Bounds on the width of the lowest band of a planar rotor in the potential 4 cos φ

A planar rotor has H = (n − g)² + V in units of its rotational constant, with V = 4 cos φ and n = −i d/dφ on functions of period 2π. A flux of g quanta threads its ring. Bound the width of the lowest band, Δ, which is the ground energy at g = ½ minus that at g = 0.

Bounds, including derived ones, are rounded outwards (lower ones down, upper ones up). Percentages and the relative width of Δ's interval come from the printed numbers.

Gauging g away makes ψ periodic at g = 0 and antiperiodic at g = ½. Let E₀ be the lowest periodic level, and E₊ and E₋ the lowest even and odd antiperiodic ones, so that Δ = min(E₊, E₋) − E₀. In z = cos φ, V = 4z. Each of these states has the sign of a known function G, so μₜ = ∫zᵗ Gψ dφ are moments of a positive measure (Handy and Bessis). Write (H − E)Gh = GR, with primes for d/dz. Then ∫GRψ = 0 for h = zᵗ is their recursion, and their Hankel minors are nonnegative.
For E₀, with G = 1 and μ₀ = 1:
  R = (z² − 1)h″ + zh′ + (4z − E)h
  4μₜ₊₁ + [t² − E]μₜ − t(t − 1)μₜ₋₂ = 0
  μ₁ = 0.25E
  μ₂ = (−E + E²)/16
  μ₃ = (32 + 4E − 5E² + E³)/64
  μ₂ − μ₁² = −0.0625E ≥ 0
For E₊, with G = cos(φ/2) and μ₀ = 1:
  R = (z² − 1)h″ + (2z − 1)h′ + (4z + 0.25 − E)h
  4μₜ₊₁ + [0.25(2t + 1)² − E]μₜ − tμₜ₋₁ − t(t − 1)μₜ₋₂ = 0
  μ₁ = (−1 + 4E)/16
  μ₂ = (73 − 40E + 16E²)/256
  μ₃ = (95 + 1804E − 560E² + 64E³)/4096
  μ₂ − μ₁² = (9 − 4E)/32 ≥ 0
For E₋, with G = sin(φ/2) and μ₀ = 1:
  R = (z² − 1)h″ + (2z + 1)h′ + (4z + 0.25 − E)h
  4μₜ₊₁ + [0.25(2t + 1)² − E]μₜ + tμₜ₋₁ − t(t − 1)μₜ₋₂ = 0
  μ₁ = (−1 + 4E)/16
  μ₂ = (−55 − 40E + 16E²)/256
  μ₃ = (3551 + 268E − 560E² + 64E³)/4096
  μ₂ − μ₁² = (−7 − 4E)/32 ≥ 0

An h with R > 0 contradicts this, and so excludes E. For G = 1 and E = −2.6527,
  h = −z⁷ − 1000z⁵ + 7000z⁴ − 31000z³ + 85300z² − 121500z + 64470
  h′ = −7z⁶ − 5000z⁴ + 28000z³ − 93000z² + 170600z − 121500
  h″ = −42z⁵ − 20000z³ + 84000z² − 186000z + 170600
  R = −4z⁸ − 51.6527z⁷ − 4000z⁶ + 389.3z⁵ + 6568.9z⁴ − 33.7z³ − 2524.69z² + 76.95z + 419.569
R is positive for −1 < z < 1. As h > 0 too, the local energy E + R/h exceeds E, and E₀ > −2.6527 (Barta).
For G = 1 and E = −2.6507,
  h = z⁷ + 1000z⁵ − 7000z⁴ + 31000z³ − 85200z² + 121300z − 64220
  h′ = 7z⁶ + 5000z⁴ − 28000z³ + 93000z² − 170400z + 121300
  h″ = 42z⁵ + 20000z³ − 84000z² + 186000z − 170400
  R = 4z⁸ + 51.6507z⁷ + 4000z⁶ − 391.3z⁵ − 6554.9z⁴ + 371.7z³ + 2560.36z² − 50.09z + 172.046
R is positive for −1 < z < 1, with minimum 53 at z ≈ −0.903. Here h < 0, so the local energy E + R/h is below E, and E₀ < −2.6507.
For G = sin(φ/2) and E = −2.6523,
  h = −z⁵ + 20z⁴ − 95z³ + 330z² − 608z + 438
  h′ = −5z⁴ + 80z³ − 285z² + 660z − 608
  h″ = −20z³ + 240z² − 570z + 660
  R = −4z⁶ + 47.0977z⁵ + 73.046z⁴ + 4.2815z³ − 19.241z² + 1.4016z + 3.2074
R is positive for −1 < z < 1, with minimum 0.10 at z ≈ −0.563. Also h > 0, so E₋ > −2.6523.
For G = sin(φ/2) and E = −2.6503,
  h = z⁵ − 10z⁴ + 50z³ − 172z² + 320z − 228.3
  h′ = 5z⁴ − 40z³ + 150z² − 344z + 320
  h″ = 20z³ − 120z² + 300z − 344
  R = 4z⁶ − 7.0997z⁵ − 24.003z⁴ − 2.985z³ + 19.1484z² + 10.896z + 1.86151
R is positive for −1 < z < 1. Here h < 0, so the local energy E + R/h is below E, and E₋ < −2.6503.
Together these prove only E₋ − E₀ < 0.0024. The table has the best bounds found as more moments are used, each with an exactly checked h. Diagonalization guides the search for E.

moments up to | E₀ | E₊ | E₋ | Δ | seconds
z⁴ | [−2.698, −2.610] | [−0.23, −0.03] | [−2.671, −2.638] | ≤ 0.06 | 0.06
z⁶ | [−2.65199, −2.65139] | [−0.1097, −0.10851] | [−2.65143, −2.65128] | ≤ 0.00071 | 0.07
z⁸ | [−2.6516829, −2.6516817] | [−0.1089869, −0.1089851] | [−2.65134215, −2.65134195] | [0.00033955, 0.00034095] | 0.08
z¹⁰ | [−2.651682310, −2.651682308] | [−0.108985901, −0.108985899] | [−2.651342035, −2.651342034] | [0.000340273, 0.000340276] | 0.1

The last interval for Δ has a width of 8.8×10⁻⁶ times its midpoint. At g = ½ the ground state is odd about φ = 0 in this gauge, and the first excitation energy lies in [2.542356133, 2.542356136].

The same method gives Δ as the moment of inertia is scaled, with V and the unit of energy kept. The factor 3 was not tried, as diagonalization gives too small a Δ there. The semiclassical estimate is 2ω exp(−S)/√(eπ), where ω is a well's harmonic quantum and S the action under the barrier at ω/2 above the minimum.

factor | Δ | ω | S | estimate | against the nearer bound
0.5 | [0.01066793, 0.01066799] | 4.000 | 5.375 | 0.0127 | 19% above
1 | [0.000340273, 0.000340276] | 2.828 | 8.526 | 3.84×10⁻⁴ | 13% above
2 | [0.000002710184, 0.000002710284] | 2.000 | 13.047 | 2.95×10⁻⁶ | 8.8% above